The lowest energy per electron in the attractive Hubbard model on the stub chain

Spin-½ electrons move on an infinite one-dimensional lattice with sites A, B and C in each cell. Each cell's bonds, with the far end's cell offset in brackets, are of two types:
  α (backbone): A–B, B–A(1), with t = 1
  β (stubs): A–C, with t = 0.5
Coordination numbers are 3 for A, 2 for B, and 1 for C.

  H = −Σ_bonds t T_ij + Σ_sites U d_i,

with T_ij = Σ_σ (c†_iσ c_jσ + h.c.), n_i = n_i↑ + n_i↓ and d_i = n_i↑ n_i↓. Here U = −8. What is the least x = x_c for which H + xN ≥ 0 at every electron number N? Then −x_c is the infimum of the energy per electron.

Bounds are rounded outwards (lower ones down, upper ones up), and Lanczos's values of Δ up; a tiny safety margin can shift even round values. Percentages come from the printed bounds.

A lower bound on x_c. A pair of energy Δ shows that x_c ≥ −Δ/2. At wave number k the one-electron levels solve ε³ − (2.25 + 2 cos k)ε = 0. Apply c†_A↑ c†_A↓ + c†_B↑ c†_B↓, summed over the cells R with phase exp(ikR) at k = 0, to the empty lattice. Lanczos's recursion from this state has the diagonal elements −8, 0, −24/587, ≈−0.53887, ≈−3.2338 and squared couplings 8.25, 587/132, ≈4.5194, ≈7.9734. Numbers marked ≈ are rounded from exact fractions, which the later steps use. Two vectors give Δ = −4 − √(16 + 8.25) ≤ −8.9244, and further ones −8.9733, −8.9766 and −8.9773.
A larger basis has every configuration, up to translation, that H reaches in a few steps from a pair within one site. With 107 of them, the lowest Δ is about −8.979 at k = 0, −8.963 at π/6, −8.919 at π/3, −8.848 at π/2, −8.754 at 2π/3, −8.645 at 5π/6 and −8.554 at π. At k = 0 the proved bounds are:
steps | configurations | x_c is at least
1 | 9 | 4.4634
2 | 17 | 4.4878
3 | 25 | 4.4891
4 | 35 | 4.4892
Going on to 107 configurations adds nothing at this precision.
One electron at k = 0 has energy at most −2.0615, so x_c ≥ 2.0615, which is no better.

An upper bound. Spread the terms of one cell of H + xN over equivalent places in a cluster operator h, or in several (I, II, …). The whole is then a positive sum of symmetric copies of these, so if the empty state is lowest in each, it is an exact ground state. The table has the least x for which this was proved, with each type of term's total shared equally and with the shares optimized. In equal sharing, each of several clusters counts once for every symmetric copy that it has per cell. Sites are named by position, so B1 is site B of cell 1.
row | sites | bonds | equal weights | optimized | excess over 4.4892 | seconds
(a) | A0 B0; A0 C0 | 1α; 1β | 5.163 | 4.857 | 8.2% | <0.1
(b) | A0 B0 C0 | 1α 1β | 4.845 | 4.845 | 7.9% | <0.1
(c) | B0 A1 B1 C1 | 2α 1β | 4.635 | 4.635 | 3.2% | <0.1
(d) | A0 B0 A1 B1 C1 | 3α 1β | 4.728 | 4.512 | 0.51% | 0.2
(e) | A0 B0 A1 B1 C1 A2 | 4α 1β | 4.701 | 4.497 | 0.17% | 0.4
(f) | A0 B0 A1 B1 C1 A2 B2 | 5α 1β | 4.676 | 4.494 | 0.11% | 2
(g) | B0 A1 B1 C1 A2 B2 C2 | 4α 2β | 4.639 | 4.497 | 0.17% | 1

Row (a), with sites numbered from 1 as listed, has bonds α 12 in I and β 12 in II. At x = 4.86, take
  h on I = −2 T_12 − 8.005 d_1 − 8 d_2 + 4.807 n_1 + 4.86 n_2.
  h on II = −0.5 T_12 + 0.005 d_1 − 8 d_2 + 0.053 n_1 + 4.86 n_2.
With 1, 2, … electrons the lowest levels are all positive: about 2.83, 0.006, 4.50, 3.33 on I; 0.002, 0.003, 1.70, 1.83 on II. So x_c ≤ 4.86. The table's 4.857 has a separate certificate, not shown, with less rounded coefficients.

Row (c) has bonds α 12 23, β 24. At x = 4.64, take
  h = −2(T_12 + T_23)/2 − 0.5 T_24 − 8 d_2 − 8(d_1 + d_3)/2 − 8 d_4 + 4.64 n_2 + 4.64(n_1 + n_3)/2 + 4.64 n_4.
The levels are all positive: about 1.64, 0.007, 1.80, 0.51, 3.05, 1.74, 4.69, 3.84. So x_c ≤ 4.64. The table's 4.635 has a separate certificate.

Row (d) has bonds α 12 23 34, β 35. At x = 4.52, take
  h = −0.462 T_12 − 1.001 T_23 − 0.537 T_34 − 0.5 T_35 + 0.111 d_1 − 8.111 d_3 − 7.492 d_2 − 0.508 d_4 − 8 d_5 + 0.06 n_1 + 4.46 n_3 + 4.125 n_2 + 0.395 n_4 + 4.52 n_5.
The levels are all positive: about 0.005, 0.008, 0.05, 0.14, 0.46, 0.65, 1.47, 1.68, 2.88, 3.12. So x_c ≤ 4.52. The table's 4.512 has a separate certificate.

Row (f) is best, and equal weights reach only 4.635. Result: 4.4892 ≤ x_c ≤ 4.494. So no larger complex can lie more than 0.0048 per electron below the best of the trial states. The upper bound comes from row (f), by a separate certificate that is not shown.